Charge transfer with three strictly correlated electrons on 7 sites of a diamond lattice

A finite lattice model has three electrons, at most one per site. With coordinates in units of 1/√3, the sites are A (3,0,0), B (2,1,1), C (3,2,2), D (1,4,2), E (2,3,3), F (1,2,4), G (0,3,5). The Coulomb pair energy 100/r is rounded to w = 100, 61, 52, 40, 35, 26 at squared distances r² = 1, 8/3, 11/3, 19/3, 8, 43/3. For 0 ≤ x ≤ 0.9 the mean occupations are ρ = A 1 − x, B 0.35, C 0.1 + x, D 0.05 + x, E 0.2, F 0.35, G 0.95 − x. A plan is a mixture of configurations (lists of occupied sites) with these means, and V(x) is the least mean repulsion of any plan.

The pair energies are
    B   C  D   E   F   G
A 100  61 35  40  35  26
B     100 52  61  52  35
C         61 100  61  40
D            100  61  52
E                100  61
F                    100

Lower bounds. For a potential u on the sites, let c be the least of repulsion minus summed u over the 35 configurations. Averaging over a plan gives V(x) ≥ c + Σ u_i ρ_i(x), a line of slope u_C + u_D − u_A − u_G. Each u below is optimal at the stated x, and a configuration that attains c is in brackets.
1. At x = 0, u = (30, 56, 22, 0, 22, 56, 30) has c = 187 − 142 = 45 (ABF) and Σuρ = 104.3 − 38x, so V ≥ 149.3 − 38x.
2. At x = 0.9, u = (4, 60, 108, 64, 108, 30, 0) has c = 157 − 176 = −19 (ACD) and Σuρ = 71.1 + 168x, so V ≥ 52.1 + 168x.
3. Lines 1 and 2 cross at x ≈ 0.47, where u = (4, 38, 56, 30, 52, 30, 0) has c = 157 − 90 = 67 (ACD) and Σuρ = 45.3 + 82x, so V ≥ 112.3 + 82x.
4. Lines 1 and 3 cross at x ≈ 0.31, where u = (44, 78, 44, 22, 40, 26, 0) has c = 201 − 162 = 39 (ABE) and Σuρ = 93.9 + 22x, so V ≥ 132.9 + 22x.
5. Lines 2 and 3 cross at x = 0.7, where u = (4, 60, 100, 38, 82, 30, 0) has c = 157 − 142 = 15 (ACD) and Σuρ = 63.8 + 134x, so V ≥ 78.8 + 134x.
6. Lines 1 and 4 cross at x ≈ 0.27, where u = (22, 56, 22, 0, 18, 48, 22) has c = 187 − 126 = 61 (ABF) and Σuρ = 85.1 − 22x, so V ≥ 146.1 − 22x.
7. Lines 3 and 4 cross at x ≈ 0.34, where u = (44, 78, 52, 30, 48, 26, 0) has c = 201 − 170 = 31 (ABE) and Σuρ = 96.7 + 38x, so V ≥ 127.7 + 38x.
8. Lines 3 and 5 cross at x ≈ 0.64, where u = (4, 52, 70, 30, 52, 30, 0) has c = 157 − 104 = 53 (ACD) and Σuρ = 51.6 + 96x, so V ≥ 104.6 + 96x.
9. Lines 2 and 5 cross at x ≈ 0.79, where u = (4, 60, 100, 56, 100, 30, 0) has c = 157 − 160 = −3 (ACD) and Σuρ = 68.3 + 152x, so V ≥ 65.3 + 152x.
10. Lines 1 and 6 cross at x = 0.2, where u = (26, 56, 22, 0, 22, 52, 26) has c = 187 − 134 = 53 (ABF) and Σuρ = 95.1 − 30x, so V ≥ 148.1 − 30x.
11. Lines 5 and 8 cross at x ≈ 0.68, where u = (12, 68, 86, 38, 68, 38, 0) has c = 157 − 136 = 21 (ACD) and Σuρ = 73.2 + 112x, so V ≥ 94.2 + 112x.

Upper bounds. At both ends, and wherever the highest line changes, a plan attains it:
x = 0: 0.35 ABG + 0.3 AFG + 0.2 AEG + 0.1 ACG + 0.05 ADF costs 0.35·161 + 0.3·161 + 0.2·127 + 0.1·127 + 0.05·131 = 149.3.
Lines 1 and 10, x = 1.2/8 = 0.15: 0.25 ACG + 0.2 ABG + 0.2 ADF + 0.2 AEG + 0.15 BFG costs 0.25·127 + 0.2·161 + 0.2·131 + 0.2·127 + 0.15·187 = 143.6.
Lines 10 and 6, x = 2/8 = 0.25: 0.35 ACG + 0.3 ADF + 0.2 BEG + 0.1 ABG + 0.05 BFG costs 0.35·127 + 0.3·131 + 0.2·157 + 0.1·161 + 0.05·187 = 140.6.
Lines 6 and 4, x = 13.2/44 = 0.3: 0.4 ACG + 0.25 ADF + 0.2 BEG + 0.05 ABF + 0.05 BDF + 0.05 BDG costs 0.4·127 + 0.25·131 + 0.2·157 + 0.05·187 + 0.05·165 + 0.05·139 = 139.5.
Lines 4 and 7, x = 5.2/16 = 0.325: 0.425 ACG + 0.225 ADF + 0.175 BEG + 0.125 BDF + 0.025 ABE + 0.025 BDG costs 0.425·127 + 0.225·131 + 0.175·157 + 0.125·165 + 0.025·201 + 0.025·139 = 140.05.
Lines 7 and 3, x = 15.4/44 = 0.35: 0.4 ACG + 0.2 ADF + 0.2 BEG + 0.15 BDF + 0.05 ACD costs 0.4·127 + 0.2·131 + 0.2·157 + 0.15·165 + 0.05·157 = 141.
Lines 3 and 8, x = 7.7/14 = 0.55: 0.25 ACD + 0.2 ACF + 0.2 BEG + 0.2 CDG + 0.15 BDF costs 0.25·157 + 0.2·157 + 0.2·157 + 0.2·153 + 0.15·165 = 157.4.
Lines 8 and 11, x = 10.4/16 = 0.65: 0.35 ACD + 0.3 CDF + 0.2 BEG + 0.1 BCG + 0.05 BDF costs 0.35·157 + 0.3·183 + 0.2·157 + 0.1·175 + 0.05·165 = 167.
Lines 11 and 5, x = 15.4/22 = 0.7: 0.35 CDF + 0.3 ACD + 0.2 BEG + 0.1 BCD + 0.05 BCG costs 0.35·183 + 0.3·157 + 0.2·157 + 0.1·213 + 0.05·175 = 172.6.
Lines 5 and 9, x = 13.5/18 = 0.75: 0.35 CDF + 0.2 ACD + 0.2 BCD + 0.15 BEG + 0.05 ACE + 0.05 CDG costs 0.35·183 + 0.2·157 + 0.2·213 + 0.15·157 + 0.05·201 + 0.05·153 = 179.3.
Lines 9 and 2, x = 13.2/16 = 0.825: 0.35 CDF + 0.275 BCD + 0.125 ACE + 0.125 CDG + 0.075 BDE + 0.05 ACD costs 0.35·183 + 0.275·213 + 0.125·201 + 0.125·153 + 0.075·213 + 0.05·157 = 190.7.
x = 0.9: 0.35 BCD + 0.35 CDF + 0.15 CDE + 0.05 ACD + 0.05 ACE + 0.05 CDG costs 0.35·213 + 0.35·183 + 0.15·261 + 0.05·157 + 0.05·201 + 0.05·153 = 203.3.
Mixing neighbouring plans attains it in between, so V is exact throughout. Its greatest sag below its end-to-end chord is 29.3, and relative to that the largest gap was 67% with 2 lines, 9.9% with 3 or 4, 4.5% with 5 to 7, 2.2% with 8 and 1.6% with 9 or 10.

At a kink two potentials are optimal, so their difference stops a combination of counts n from fluctuating:
x | slope | in every optimal plan
0.15 | −38 → −30 | n(AFG) = 2
0.25 | −30 → −22 | n(BCD) = 1
0.3 | −22 → 22 | n(FG) = 1
0.325 | 22 → 38 | n(CDE) = 1
0.35 | 38 → 82 | 11n(AB) + n(DG) = 12
0.55 | 82 → 96 | n(BC) = 1
0.65 | 96 → 112 | n(BCE) − n(G) = 1
0.7 | 112 → 134 | 11n(CE) + 4n(DG) = 15
0.75 | 134 → 152 | n(DE) = 1
0.825 | 152 → 168 | n(CDE) = 2
For any bias b between −22 and 22, V(x) − bx is least at x = 0.3.